The magnetization curve of a spin-(½, 1, 1, ½) Heisenberg strip with four sites, one triangle and one pendant spin per cell

Each cell n ∈ ℤ has spins aₙ, bₙ, cₙ and dₙ of lengths ½, 1, 1 and ½ (ħ = 1), and

H = H₀ − h Sᶻ_total, with H₀ = Σₙ [2 (aₙ·bₙ + aₙ·dₙ + dₙ·aₙ₊₁ + bₙ·cₙ) + aₙ·aₙ₊₁].

Bound M, the ground state's Sᶻ per cell, for h ≥ 0.

Bounds on energies, M and h are rounded outwards (lower ones down, upper ones up). Widths come from the printed bounds.

Let e(h) be the ground-state energy per cell. At h = 3, the translates of

K = 2 a₂·b₂ + 2 a₂·d₂ + 0.25 d₁·a₂ + 1.75 d₂·a₃ + a₂·a₃ + 2 b₂·c₂ − 2 aᶻ₂ − aᶻ₃ − 3 bᶻ₂ − 3 cᶻ₂ − 3 dᶻ₂

add up to H. The lowest sectors of K begin at −8.102 for total Sᶻ = 0 (36 states), −8.134 for 1 (30), −8.165 for 2 (17) and −7.696 for 3 (6). So e(3) ≥ −8.165.

Below, L ≤ e comes in the same way from clusters of up to seven spins, with the best added operator that cancels between translates. These are separate certificates, which are not printed, and L(3) = −8.099 improves on the bound from K. A matrix-product state with ⟨H₀⟩ ≤ ε and magnetization m (both rounded safely) gives e ≤ U = ε − hm, rounded up. Reversing all spins shows that M ≥ 0 for h > 0. A ground state at h is a trial state at h′, so (h′ − h)M ≤ U(h) − L(h′), and the best h′ on each side gives the last column. A cluster certificate proves M = 3 for h > 6.702.

h | ε | m | U | L | proved M
0 | −6.2084 | 0 | −6.2084 | −6.317 | within ±0.25
0.6 | −6.1629 | 0.1471 | −6.2511 | −6.356 | 0 to 0.42
1.2 | −5.9418 | 0.3816 | −6.3997 | −6.498 | 0.07 to 0.84
1.8 | −5.0712 | 1 | −6.8712 | −6.902 | 0.62 to 1.03
2.4 | −5.0712 | 1 | −7.4712 | −7.498 | 0.948 to 1.047
3 | −5.0712 | 1 | −8.0712 | −8.099 | 0.97 to 1.46
3.6 | −1.7013 | 2 | −8.9013 | −8.945 | 1.33 to 2.03
4.2 | −1.7013 | 2 | −10.1013 | −10.133 | 1.92 to 2.06
4.8 | −1.7013 | 2 | −11.3013 | −11.332 | 1.96 to 2.19
5.4 | −0.7129 | 2.1841 | −12.507 | −12.615 | 1.97 to 2.58
6 | 1.3394 | 2.5508 | −13.9654 | −14.108 | 2.25 to 2.73
6.6 | 3.0095 | 2.814 | −15.5629 | −15.602 | 2.45 to 2.98
7.2 | 4.25 | 3 | −17.35 | −17.35 | 3

The trial energy −5.0712 − h exceeds L(1.8) by at most 0.0308 and L(3) by at most 0.0278, so 1 − 0.0308/(h − 1.8) ≤ M ≤ 1 + 0.0278/(3 − h) in between. For 2.1 ≤ h ≤ 2.7, this keeps M within 0.89 to 1.10, where 1 is 1/3 of saturation. The trial state at h = 1.8 has, averaged over n, ⟨aᶻₙ⟩ = −0.041, ⟨bᶻₙ⟩ = 0.116, ⟨cᶻₙ⟩ = 0.508, ⟨dᶻₙ⟩ = 0.418, ⟨aₙ·bₙ⟩ = −0.853, ⟨aₙ·dₙ⟩ = −0.183, ⟨dₙ·aₙ₊₁⟩ = −0.183, ⟨aₙ·aₙ₊₁⟩ = −0.017 and ⟨bₙ·cₙ⟩ = −1.309.

The trial energy −1.7013 − 2h exceeds L(3.6) by at most 0.0437 and L(4.8) by at most 0.0307, so 2 − 0.0437/(h − 3.6) ≤ M ≤ 2 + 0.0307/(4.8 − h) in between. For 3.9 ≤ h ≤ 4.5, this keeps M within 1.85 to 2.11, where 2 is 2/3 of saturation. The trial state at h = 3.6 has, averaged over n, ⟨aᶻₙ⟩ = 0.033, ⟨bᶻₙ⟩ = 0.620, ⟨cᶻₙ⟩ = 0.883, ⟨dᶻₙ⟩ = 0.464, ⟨aₙ·bₙ⟩ = −0.739, ⟨aₙ·dₙ⟩ = −0.081, ⟨dₙ·aₙ₊₁⟩ = −0.081, ⟨aₙ·aₙ₊₁⟩ = −0.064 and ⟨bₙ·cₙ⟩ = 0.082.

At h = 2.4, the rows 1.8 and 3 give (−6.902 + 7.4712)/0.6 ≤ M ≤ (−7.4712 + 8.099)/0.6. That interval depends on the cluster (a run of sites in the order a₁, b₁, c₁, d₁, a₂, …) as follows. The row d₁…a₃ beats the −8.165 of K on the same cluster, because K has only simple weights and no other added operator.

best of up to three clusters of each length, by the sum of both L | L(1.8) | L(3) | M(2.4) | width, as a part of saturation | time
a₁…a₂ | −7.248 | −8.171 | 0.37 to 1.17 | 27% | 0.1 s
d₁…a₃ | −6.92 | −8.132 | 0.91 to 1.11 | 6.7% | 0.2 s
first table (up to 7 spins) | −6.902 | −8.099 | 0.948 to 1.047 | 3.3% | 0.9 s

The rounded table can't prove an exactly flat plateau, but it limits how wide one can be. A state of magnetization M has ⟨H₀⟩ ≥ L + hM for every row of the first table. To be a ground state it must lie at or below every trial energy, which is possible only between the fields listed here for chosen values of M.

M | ⟨H₀⟩ ≥ | lowest h | highest h
0 | −6.317 | 0 | (−5.9418 + 6.317)/0.3816 ≤ 0.99
1 | −5.098 | (−5.098 + 5.9418)/(1 − 0.3816) ≥ 1.36 | (−1.7013 + 5.098)/(2 − 1) ≤ 3.40
2 | −1.732 | (−1.732 + 5.0712)/(2 − 1) ≥ 3.33 | (−0.7129 + 1.732)/(2.1841 − 2) ≤ 5.54